Ising model on the honeycomb lattice, with J₁, J₂, J₅ and h

The infinite honeycomb lattice consists of the integer points (x, y) with x − y not divisible by 3, with metric R² = x² + xy + y². Each site has a spin σ = ±1, and H = Σ J σᵢσⱼ − Σ h σᵢ, counting each pair once, with couplings labelled by symmetry class.

class | R² | example | pairs per site
1 | 1 | (1,0) to (0,1) | 3/2
2 | 3 | (2,0) to (0,1) | 3
5 | 9 | (−2,0) to (1,0) | 3

Bound the ground-state energy per site, E₀, for (J₁, J₂, J₅, h) = (4, 1, 1, 13), (4, 1, 1, 17), (−8, 3, 2, 1), (2, 2, −2, 3) and (10, 3, 1, 6).

With spatial averages M = ⟨σ⟩ and C = ⟨σᵢσⱼ⟩, the energy per site is E = (3/2)J₁C₁ + 3J₂C₂ + 3J₅C₅ − hM. An inequality that holds in every state of a small cluster can be averaged over all the cluster's symmetry images. That makes it a linear constraint on these moments in any configuration, periodic or not. Below, a, b, c, … are the values on a cluster's sites, in order, and brackets give the classes of their pairs. Each step adds a constraint that the last optimum violates, and minimizes E again. The steps were picked from a wider search, with the final certificate known.

For (4, 1, 1, 13), E = −13M + 6C₁ + 3C₂ + 3C₅. Term by term, E ≥ −25 at the moments (M, C₁, C₂, C₅) = (1, −1, −1, −1).
On the pair a (1,0), b (0,1) [in class 1], L₁ = ⟨(1−a)(1−b)⟩ = 1 − 2M + C₁ ≥ 0. It was −2 at the last optimum; now linear programming gives E ≥ −13 at (1, 1, −1, −1).
On (−2,0), (1,0) [in class 5], L₂ = ⟨(1−a)(1−b)⟩ = 1 − 2M + C₅ ≥ 0. It was −2; now E ≥ −12 at (0, −1, −1, −1).
On the triangle a (1,0), b (2,0), c (0,1) [ab, ac in class 1; bc in 2], ⟨(a+b+c)²⟩ = 3 + 4C₁ + 2C₂ ≥ 1, as the sum is odd, so L₃ = 1 + 2C₁ + C₂ ≥ 0. It was −2; now E ≥ −19/2 at (1/2, 0, −1, 0).
On (2,0), (0,1) [in class 2], L₄ = ⟨(1−a)(1−b)⟩ = 1 − 2M + C₂ ≥ 0. It was −1; now E ≥ −25/3 at (1/3, −1/3, −1/3, −1/3).
On the centred triangle a (1,−1), b (1,0), c (2,0), d (0,1) [ab, bc, bd in 1; ac, ad, cd in 2], ⟨(a+b+c+d−1)²⟩ = 5 − 8M + 6C₁ + 6C₂ ≥ 1, so L₅ = 2 − 4M + 3C₁ + 3C₂ ≥ 0. It was −4/3; now E ≥ −37/5 at (1/5, −3/5, 1/5, −3/5).
On (0,1), (3,1), (0,4) [all pairs in class 5], (a+b+c)² ≥ 1 gives L₆ = 1 + 3C₅ ≥ 0. It was −4/5; now E ≥ −7 at (1/3, −1/3, 1/9, −1/3).
The certificate is E + 7 = 3L₁ + (3/2)L₂ + L₅ + (1/2)L₆, in which no term is negative. From above, a search of periodic cells suggests σ = −1 only where x − y ≡ 1, 5 mod 9 (6-site cell). Per cell 6 of 9, 8 of 18 and 12 of 18 pairs are antiparallel, which matches the optimum, so E₀ = −7.
Relative to the ordering energy (a uniformly random configuration’s energy minus this one’s), 7, the gap went 257%, 86%, 71%, 36%, 19%, 5.7%, 0, and dropping one constraint reopens it to 36% (L₁), 7.1% (L₂), 19% (L₅) or 5.7% (L₆). For general couplings the multipliers are (3J₁ − 6J₂)/2 on L₁, (2J₂ + h − 3J₁)/2 on L₂, J₂ on L₅ and (3J₁ − 2J₂ + 6J₅ − h)/6 on L₆. Varying J₅ alone, the proof holds for J₅ ≥ 1/2. Below 1/2 the structure is beaten by σ = −1 only at (0,1), (2,1), with periods (2,2), (−2,4) (8-site 2×2 cell), with moments (1/2, 0, 0, 0).

For (4, 1, 1, 17), E = −17M + 6C₁ + 3C₂ + 3C₅. With L₁ to L₆, E ≥ −17/2 at (1/2, 0, 0, 0).
The certificate is E + 17/2 = (27/8)L₁ + 3L₂ + (3/8)L₄ + (7/8)L₅. Take σ = −1 only at (0,1), (2,1), with periods (2,2), (−2,4) (8-site 2×2 cell). Per cell 6 of 12, 12 of 24 and 12 of 24 pairs are antiparallel, which matches the optimum, so E₀ = −17/2.
Relative to the ordering energy, 17/2, dropping one constraint reopens the gap to 53% (L₁), 12% (L₂), 5.9% (L₄) or 14% (L₅). As C₂ = −(3/4)L₁ + (1/4)L₄ + (1/4)L₅, any configuration within ε of E₀ has −(2/9)ε ≤ C₂ ≤ (2/3)ε.

For (−8, 3, 2, 1), E = −M − 12C₁ + 9C₂ + 6C₅. With L₁ to L₆, E ≥ −23 at (0, 1, −1, −1/3).
On the sites of L₃, (b+c−a)² ≥ 1 gives L₇ = 1 − 2C₁ + C₂ ≥ 0. It was −2; now E ≥ −43/4 at (−1/4, 0, −1, −1/3).
On (2,0), (0,1), (1,2) [all pairs in class 2], (a+b+c)² ≥ 1 gives L₈ = 1 + 3C₂ ≥ 0. It was −2; now E ≥ −28/3 at (1/3, 1/3, −1/3, −1/3).
On the sites of L₅, ⟨(a−b+c+d−1)²⟩ = 5 − 4M − 6C₁ + 6C₂ ≥ 1, so L₉ = 2 − 2M − 3C₁ + 3C₂ ≥ 0. It was −2/3; now E ≥ −9 at (0, 1/3, −1/3, −1/3).
The certificate is E + 9 = 2L₆ + (21/4)L₇ + (3/4)L₈ + (1/2)L₉. Take σ = −1 only where x − y ≡ 1, 2 mod 6 (4-site cell). Per cell 2 of 6, 8 of 12 and 8 of 12 pairs are antiparallel, which matches the optimum, so E₀ = −9.
Relative to the ordering energy, 9, the gap went 156%, 19%, 3.7%, 0, and dropping one constraint reopens it to 44% (L₆), 78% (L₇), 17% (L₈) or 3.7% (L₉). For general couplings the multipliers are J₅ on L₆, (−3J₁ − 3h)/4 on L₇, (J₁ + 4J₂ − h)/4 on L₈ and h/2 on L₉. Varying h alone, the proof holds for 0 ≤ h ≤ 4. Above 4 the structure is beaten by σ = −1 only where x − y ≡ 1, 2 mod 9 (6-site cell), with moments (1/3, 5/9, 1/9, −1/3).

For (2, 2, −2, 3), E = −3M + 3C₁ + 6C₂ − 6C₅. With L₁ to L₉, E ≥ −9 at (0, −1/3, −1/3, 1).
On a (1,−1), b (−1,0), c (1,0), d (2,0), e (0,1), f (0,2) [ac, cd, ce, ef in 1; ab, ad, ae, be, cf, de in 2; bc, df in a further class 3, with R² = 4; af, bf in a further class 4, with R² = 7; bd in 5], ⟨(a−b+2c+2d+e+f−1)²⟩ = 13 − 12M + 18C₁ + 10C₂ − 4C₅ ≥ 1, so L₁₀ = 6 − 6M + 9C₁ + 5C₂ − 2C₅ ≥ 0. It was −2/3; now E ≥ −80/9 at (1/9, −5/27, −1/3, 1).
On a (1,0), b (2,0), c (−1,1), d (0,1), e (2,1), f (0,2), g (1,2), add these lines, whose means follow the arrows:
  −(a + b + d + e + f + g) → −6M
  3cd + ab + ad + be + df + eg + fg → 9C₁
  ae + af + bd + bg + dg + ef → 6C₂
  −3ce → −3C₅
  ag + bf − 2de → 0, in class 3
Over 2⁷ states the least sum is −6, so L₁₁ = 2 − 2M + 3C₁ + 2C₂ − C₅ ≥ 0. It was −4/9; now E ≥ −26/3 at (1/3, 1/9, −1/3, 1).
The certificate is E + 26/3 = (1/2)L₅ + (7/6)L₈ + (1/2)L₁₁ + (11/2)(1 − C₅). Take σ = −1 only where y ≡ 0 mod 3 (6-site √3×√3 cell). Per cell 4 of 9, 12 of 18 and 0 of 18 pairs are antiparallel, which matches the optimum, so E₀ = −26/3.
Relative to the ordering energy, 26/3, the gap went 3.8%, 2.6%, 0, and dropping one constraint reopens it to 21% (L₈) or 2.6% (L₁₁). Dropping just L₅ costs nothing. The simpler choice of σ = −1 only where x − y ≡ 2 mod 3 (2-site cell) has moments (0, −1, 1, 1), so the certificate's nonzero terms are L₅ = 2 and L₈ = 4, and it lies (1/2)·2 + (7/6)·4 = 17/3 above the lower bound.

For (10, 3, 1, 6), E = −6M + 15C₁ + 9C₂ + 3C₅. With L₁ to L₁₁, E ≥ −47/5 at (1/5, −3/5, 1/5, −1/3).
On a cluster of 9 sites, optimized weights (not listed), checked on all 2⁹ states, give L₁₂ = 31 − 26M + 54C₁ + 30C₂ + 3C₅ ≥ 0. It was −8/5; now E ≥ −83/9 at (1/9, −13/27, −1/27, −1/3).
The certificate is E + 83/9 = (10/3)L₃ + (7/9)L₅ + (8/9)L₆ + (1/9)L₁₂. Take σ = −1 only at (0,−1), (2,0), (0,1), (3,1), (5,1), (0,2), (1,3), (1,5), with periods (3,3), (−3,6) (18-site 3×3 cell). Per cell 20 of 27, 28 of 54 and 36 of 54 pairs are antiparallel, which matches the optimum, so E₀ = −83/9.
Relative to the ordering energy, 83/9, the gap went 1.9%, 0, and dropping one constraint reopens it to 17% (L₃), 2.6% (L₅), 19% (L₆) or 1.9% (L₁₂). The simpler choice of σ = −1 only where x + y ≡ 0 mod 2 (4-site cell) has moments (0, −1/3, −1/3, −1/3), so the certificate's nonzero term is L₁₂ = 2, and it lies (1/9)·2 = 2/9 above the lower bound.

The searches whose results were kept took 0.8 s.